Envelope bounds from Coulomb and oscillator tangents

(a) A particle in four dimensions has H = −∇² + V with V = −1/(2(r + 1)) − 2/√(r² + 1) (ħ²/2m = 1). E(n, ℓ) is the level with n radial nodes and angular momentum ℓ. Enclose E(0, 2), E(1, 0) and E(2, 1).
(b) As in (a), with V = −1/(2(r + 2)) − 2/√(r² + 4).
(c) As in (a), with V = −1/(2(r + 4)) − 2/√(r² + 16).

Bounds are rounded outwards (lower ones down, upper ones up). Percentage gaps come from the rounded numbers as printed.

(a) Here V′ = 1/(2(r + 1)²) + 2r/(r² + 1)^(3/2), and
  (r²V′)′ = r/(r + 1)³ + 6r²/(r² + 1)^(5/2) ≥ 0
  (V′/r)′ = −(3r + 1)/(2r²(r + 1)³) − 6r/(r² + 1)^(5/2) ≤ 0
So V is convex in −1/r and concave in r². It lies above each tangent A − Z/r, with levels A − Z²/(2n + 2ℓ + 3)², and below each tangent B + ω²r², with levels B + ω(4n + 2ℓ + 4).

E(0, 2). The best Coulomb contact solves r³V′ = 49/2, near r = 10.3. At r = 10, Z = r²V′ = 50/121 + 2000√101/10201 and A = V + rV′ = −1/242 − 2√101/10201, so E ≥ −1/242 − 2√101/10201 − (50/847 + 2000√101/71407)² > −0.123. For the oscillator r³V′ = 32 near 13.2. At r = 13, ω² = V′/(2r) = 1/10192 + √170/28900 and B = V − rV′/2 = −41/784 − 509√170/28900, so E ≤ −41/784 − 509√170/28900 + 8√(1/10192 + √170/28900) < −0.094.

E(1, 0). The best Coulomb contact solves r³V′ = 25/2, near r = 5.52. At r = 6, Z = r²V′ = 18/49 + 432√37/1369 and A = V + rV′ = −1/98 − 2√37/1369, so E ≥ −1/98 − 2√37/1369 − (18/245 + 432√37/6845)² > −0.229. For the oscillator r³V′ = 32 near 13.2. At r = 13, ω² = V′/(2r) = 1/10192 + √170/28900 and B = V − rV′/2 = −41/784 − 509√170/28900, so E ≤ −41/784 − 509√170/28900 + 8√(1/10192 + √170/28900) < −0.094.

E(2, 1). The best Coulomb contact solves r³V′ = 81/2, near r = 16.6. At r = 17, Z = r²V′ = 289/648 + 4913√290/42050 and A = V + rV′ = −1/648 − √290/42050, so E ≥ −1/648 − √290/42050 − (289/5832 + 4913√290/378450)² > −0.076. For the oscillator r³V′ = 98 near 39.6. At r = 40, ω² = V′/(2r) = 1/268960 + √1601/2563201 and B = V − rV′/2 = −61/3362 − 4802√1601/2563201, so E ≤ −61/3362 − 4802√1601/2563201 + 14√(1/268960 + √1601/2563201) < −0.031.

The bounds, and their gap as a share of the state's kinetic energy, are
level | lower | upper | numerical (uncertified) | kinetic energy (uncertified) | gap
E(0, 2) | −0.123 | −0.094 | −0.1210 | 0.114 | 25%
E(1, 0) | −0.229 | −0.094 | −0.1976 | 0.157 | 86%
E(2, 1) | −0.076 | −0.031 | −0.0721 | 0.0669 | 67%

(b) Here V′ = 1/(2(r + 2)²) + 2r/(r² + 4)^(3/2), and
  (r²V′)′ = 2r/(r + 2)³ + 24r²/(r² + 4)^(5/2) ≥ 0
  (V′/r)′ = −(3r + 2)/(2r²(r + 2)³) − 6r/(r² + 4)^(5/2) ≤ 0
So V is convex in −1/r and concave in r².

E(0, 2). The best Coulomb contact solves r³V′ = 49/2, near r = 10.8. At r = 11, Z = r²V′ = 121/338 + 2662√5/3125 and A = V + rV′ = −1/169 − 8√5/3125, so E ≥ −1/169 − 8√5/3125 − (121/2366 + 2662√5/21875)² > −0.117. For the oscillator r³V′ = 32 near 13.8. At r = 14, ω² = V′/(2r) = 1/14336 + √2/4000 and B = V − rV′/2 = −23/512 − 149√2/1000, so E ≤ −23/512 − 149√2/1000 + 8√(1/14336 + √2/4000) < −0.091.

E(1, 0). The best Coulomb contact solves r³V′ = 25/2, near r = 6.21. At r = 6, Z = r²V′ = 9/32 + 27√10/50 and A = V + rV′ = −1/64 − √10/100, so E ≥ −1/64 − √10/100 − (9/160 + 27√10/250)² > −0.206. For the oscillator r³V′ = 32 near 13.8. At r = 14, ω² = V′/(2r) = 1/14336 + √2/4000 and B = V − rV′/2 = −23/512 − 149√2/1000, so E ≤ −23/512 − 149√2/1000 + 8√(1/14336 + √2/4000) < −0.091.

E(2, 1). The best Coulomb contact solves r³V′ = 81/2, near r = 17.2. At r = 17, Z = r²V′ = 289/722 + 9826√293/85849 and A = V + rV′ = −1/361 − 8√293/85849, so E ≥ −1/361 − 8√293/85849 − (289/6498 + 9826√293/772641)² > −0.074. For the oscillator r³V′ = 98 near 40.1. At r = 40, ω² = V′/(2r) = 1/282240 + √401/1286408 and B = V − rV′/2 = −31/1764 − 601√401/160801, so E ≤ −31/1764 − 601√401/160801 + 14√(1/282240 + √401/1286408) < −0.031.

The bounds, and their gap as a share of the state's kinetic energy, are
level | lower | upper | numerical (uncertified) | kinetic energy (uncertified) | gap
E(0, 2) | −0.117 | −0.091 | −0.1139 | 0.0997 | 26%
E(1, 0) | −0.206 | −0.091 | −0.1659 | 0.116 | 99.1%
E(2, 1) | −0.074 | −0.031 | −0.0671 | 0.0578 | 74%

(c) Here V′ = 1/(2(r + 4)²) + 2r/(r² + 16)^(3/2), and
  (r²V′)′ = 4r/(r + 4)³ + 96r²/(r² + 16)^(5/2) ≥ 0
  (V′/r)′ = −(3r + 4)/(2r²(r + 4)³) − 6r/(r² + 16)^(5/2) ≤ 0
So V is convex in −1/r and concave in r².

E(0, 2). The best Coulomb contact solves r³V′ = 49/2, near r = 12.2. At r = 12, Z = r²V′ = 9/32 + 27√10/50 and A = V + rV′ = −1/128 − √10/200, so E ≥ −1/128 − √10/200 − (9/224 + 27√10/350)² > −0.105. For the oscillator r³V′ = 32 near 15.1. At r = 15, ω² = V′/(2r) = 1/21660 + √241/58081 and B = V − rV′/2 = −53/1444 − 707√241/58081, so E ≤ −53/1444 − 707√241/58081 + 8√(1/21660 + √241/58081) < −0.084.

E(1, 0). The best Coulomb contact solves r³V′ = 25/2, near r = 7.73. At r = 8, Z = r²V′ = 2/9 + 16√5/25 and A = V + rV′ = −1/72 − √5/50, so E ≥ −1/72 − √5/50 − (2/45 + 16√5/125)² > −0.168. For the oscillator r³V′ = 32 near 15.1. At r = 15, ω² = V′/(2r) = 1/21660 + √241/58081 and B = V − rV′/2 = −53/1444 − 707√241/58081, so E ≤ −53/1444 − 707√241/58081 + 8√(1/21660 + √241/58081) < −0.084.

E(2, 1). The best Coulomb contact solves r³V′ = 81/2, near r = 18.4. At r = 18, Z = r²V′ = 81/242 + 1458√85/7225 and A = V + rV′ = −1/242 − 4√85/7225, so E ≥ −1/242 − 4√85/7225 − (9/242 + 162√85/7225)² > −0.069. For the oscillator r³V′ = 98 near 41.1. At r = 41, ω² = V′/(2r) = 1/332100 + √1697/2879809 and B = V − rV′/2 = −131/8100 − 5075√1697/2879809, so E ≤ −131/8100 − 5075√1697/2879809 + 14√(1/332100 + √1697/2879809) < −0.030.

The bounds, and their gap as a share of the state's kinetic energy, are
level | lower | upper | numerical (uncertified) | kinetic energy (uncertified) | gap
E(0, 2) | −0.105 | −0.084 | −0.1006 | 0.0762 | 28%
E(1, 0) | −0.168 | −0.084 | −0.1298 | 0.0767 | 110%
E(2, 1) | −0.069 | −0.030 | −0.0592 | 0.0457 | 85%